Exactly solvable pieces for the SU(5) Heisenberg model on the J₁–J₂ honeycomb lattice, J = (1, 1/2)

SU(5) spins, each with five colours, sit on the infinite J₁–J₂ honeycomb lattice. Its 2D cell has two sites (A1, A2), and A2(−1,0) is A2 shifted by (−1,0) cells. Each cell's nine bonds form two symmetry classes:
class 1, J₁ = 1: A1–A2, A1–A2(−1,0), A1–A2(0,−1) (first neighbours, making a connected net)
class 2, J₂ = 1/2: A1–A1(1,0), A1–A1(0,1), A1–A1(1,−1), A2–A2(1,0), A2–A2(0,1), A2–A2(1,−1) (second neighbours, making separate nets)
H = Σ J Pᵢⱼ counts each bond once, and Pᵢⱼ swaps two sites' colours. Bound the ground-state energy per site, e.

Decimal bounds are rounded outwards (lower ones down, upper ones up). Gaps and percentages come from the printed numbers.

Let pₖ be the mean of ⟨P⟩ over class k. The classes have 3/2 and 3 bonds per site, so e = (3/2)p₁ + (3/2)p₂. An operator inequality on a small piece, averaged over its symmetry copies, constrains p₁ and p₂ in any state. Minimizing e under such constraints gives a lower bound. A piece's sites are numbered as listed. The sum C of all swaps within a set equals Σ (column − row) over the boxes of its Young diagram, which has at most five rows, and subsets' diagrams combine by the Littlewood–Richardson rule. Diagrams are given by row lengths, in the order of the C terms.

Single bonds allow −1 ≤ p₁, p₂ ≤ 1, so e ≥ −3, with the optimum p = (−1, −1).

Stars.
(a) On the nine-arm star {A1, A2, A1(1,0), A1(−1,0), A1(0,1), A1(0,−1), A2(−1,0), A2(0,−1), A1(1,−1), A1(−1,1)}, P₁₂+P₁₃+P₁₄+P₁₅+P₁₆+P₁₇+P₁₈+P₁₉+P₁,₁₀ = C(1…10) − C(2…10) has minimum −4, at [3,2³,1] [3,2³] (C = −10, −6), [3,3,2,1,1] [3,3,2,1] (C = −7, −3), [4,2,2,1,1] [4,2,2,1] (C = −5, −1) and others, and next −3. Its bonds 1–2, 1–7, 1–8 (class 1) and 1–3, 1–4, 1–5, 1–6, 1–9, 1–10 (class 2) give 3p₁ + 6p₂ ≥ −4, which the last optimum's −9 violates.
By p₁ ≥ −1 and (a), e = (3/4)p₁ + (1/4)(3p₁ + 6p₂) ≥ −3/4 − 1 = −7/4, now at p = (−1, −1/6).

Simplices gain nothing, as p = (−1, −1/6) still satisfies all 3 inequalities kept for these pieces, which aren't listed here.

Complete multipartite pieces.
(b) On the octahedron {A1, A2(1,−1), A2, A1(1,−1), A1(1,0), A2(0,−1)}, P₁₃+P₁₄+P₁₅+P₁₆+P₂₃+P₂₄+P₂₅+P₂₆+P₃₅+P₃₆+P₄₅+P₄₆ = C(1…6) − C(5,6) − C(3,4) − C(1,2) has minimum −8, at [2,1⁴] [2] [1,1] [1,1] (C = −9, 1, −1, −1), up to swapping like groups of sites, and next −6, for example at [2,1⁴] [1,1] [1,1] [1,1] (C = −9, −1, −1, −1). Its six class-1 and six class-2 bonds give 6p₁ + 6p₂ ≥ −8, which the last optimum's −7 satisfies.
They gain nothing, as p = (−1, −1/6) still satisfies all 3 inequalities kept for these pieces. The others are 4p₂ ≥ −4, from equal weights on the square {A1, A1(1,0), A1(0,1), A1(1,−1)} (opposite corners first); and 2p₁ + 4p₂ ≥ −6, from equal weights on the complete bipartite graph of 2 + 3 sites {A1, A1(1,0), A2, A1(0,1), A1(1,−1)}.

Pieces with weighted inner bonds.
(c) On the tetrahedron {A1, A2, A2(−1,0), A2(0,−1)}, 3(P₁₂+P₁₃+P₁₄) − (P₂₃+P₂₄+P₃₄) = 3C(1…4) − 4C(2…4) has minimum −6, at [1⁴] [1³] (C = −6, −3), [2,1,1] [2,1] (C = −2, 0) and [3,1] [3] (C = 2, 3), and next 0. Its bonds 1–2, 1–3, 1–4 (class 1) and 2–3, 2–4, 3–4 (class 2), counted with their weights, give 9p₁ − 3p₂ ≥ −6, which the last optimum's −17/2 violates.
By (a) and (c), e = (2/7)(3p₁ + 6p₂) + (1/14)(9p₁ − 3p₂) ≥ −8/7 − 3/7 = −11/7, now at p = (−16/21, −2/7).

Trial states give upper bounds.
A group of n sites, antisymmetrized in n colours, has P = −1 inside. Between groups of n and m sites with s colours in common, ⟨P⟩ = s/(nm).
Colour {A1, A1(−1,0), A2(−1,0), A1(−1,1)} with 1,2,3,4 and {A2, A1(1,0), A2(1,0), A2(1,−1)} with 1,2,3,5, and repeat by (2,−2) and (1,1). Then p₁ = (6 × (−1) + 6 × 3/16)/12 = −13/32 and p₂ = (6 × (−1) + 12 × 3/16 + 6 × 1/4)/24 = −3/32, so e ≤ −3/4 = −0.75.
Colour {A1, A2, A1(1,0), A1(0,1), A2(−1,0)} with 1,2,3,4,5 and {A1(0,2), A2(0,2), A1(0,3), A2(0,3), A2(−1,3)} with 1,2,3,4,5, and repeat by (2,−3) and (1,1). Then p₁ = (8 × (−1) + 7 × 1/5)/15 = −11/25 and p₂ = (8 × (−1) + 22 × 1/5)/30 = −3/25, so e ≤ −21/25 = −0.84.
Random colours have e = 3/5, and the second state gains 36/25 on that.

Each row keeps the pieces above it, except in the last column. Gaps run from the exact fractions above to the −21/25 of the second state, relative to that gain.
pieces added | inequalities kept for these pieces (the strongest for each left side) | e ≥ | gap | e ≥ from these and single bonds
single bonds | 4 | −3.0000 | 150% | −3.0000
stars | 7 | −1.7500 | 63% | −1.7500
simplices | 3 | −1.7500 | 63% | −3.0000
complete multipartite pieces | 3 | −1.7500 | 63% | −2.0000
pieces with weighted inner bonds | 62 | −1.5715 | 51% | −2.2000
The last column also rests on:
  3p₁ + 4p₂ ≥ −5, from weights 1 (1–3, 1–4, 1–5, 1–6, 2–3, 2–4, 2–5, 2–6) and −1 (1–2) on the 6-site piece {A1, A2, A1(1,0), A1(0,1), A2(−1,0), A2(0,−1)}
  for complete multipartite pieces, e = (1/4)(6p₁ + 6p₂) ≥ −2
  for pieces with weighted inner bonds, e = (1/30)(9p₁ − 3p₂) + (2/5)(3p₁ + 4p₂) ≥ −1/5 − 2 = −11/5
Of the inequalities kept in all rows together, 69 aren't printed above, as no bound in the table needs them.

So −1.5715 ≤ e ≤ −0.8400. The second state leaves slack 49/25 in (a) and 12/5 in (c). Multiplied by 2/7 and 1/14, that is 77% and 23% of the gap of 128/175. With e ≤ −21/25, single bonds and the lettered inequalities force −0.762 ≤ p₁ ≤ 0.214; −0.774 ≤ p₂ ≤ 0.080.

Varying J₂ alone also uses:
  6p₂ ≥ −4, from equal weights on the six-arm star {A1, A1(1,0), A1(−1,0), A1(0,1), A1(0,−1), A1(1,−1), A1(−1,1)}
The bound is then a broken line:
J₂ | optimal p | e ≥
0 to 1 | (−16/21, −2/7) | −8/7 − (6/7)J₂
1 to 2 | (0, −2/3) | −2J₂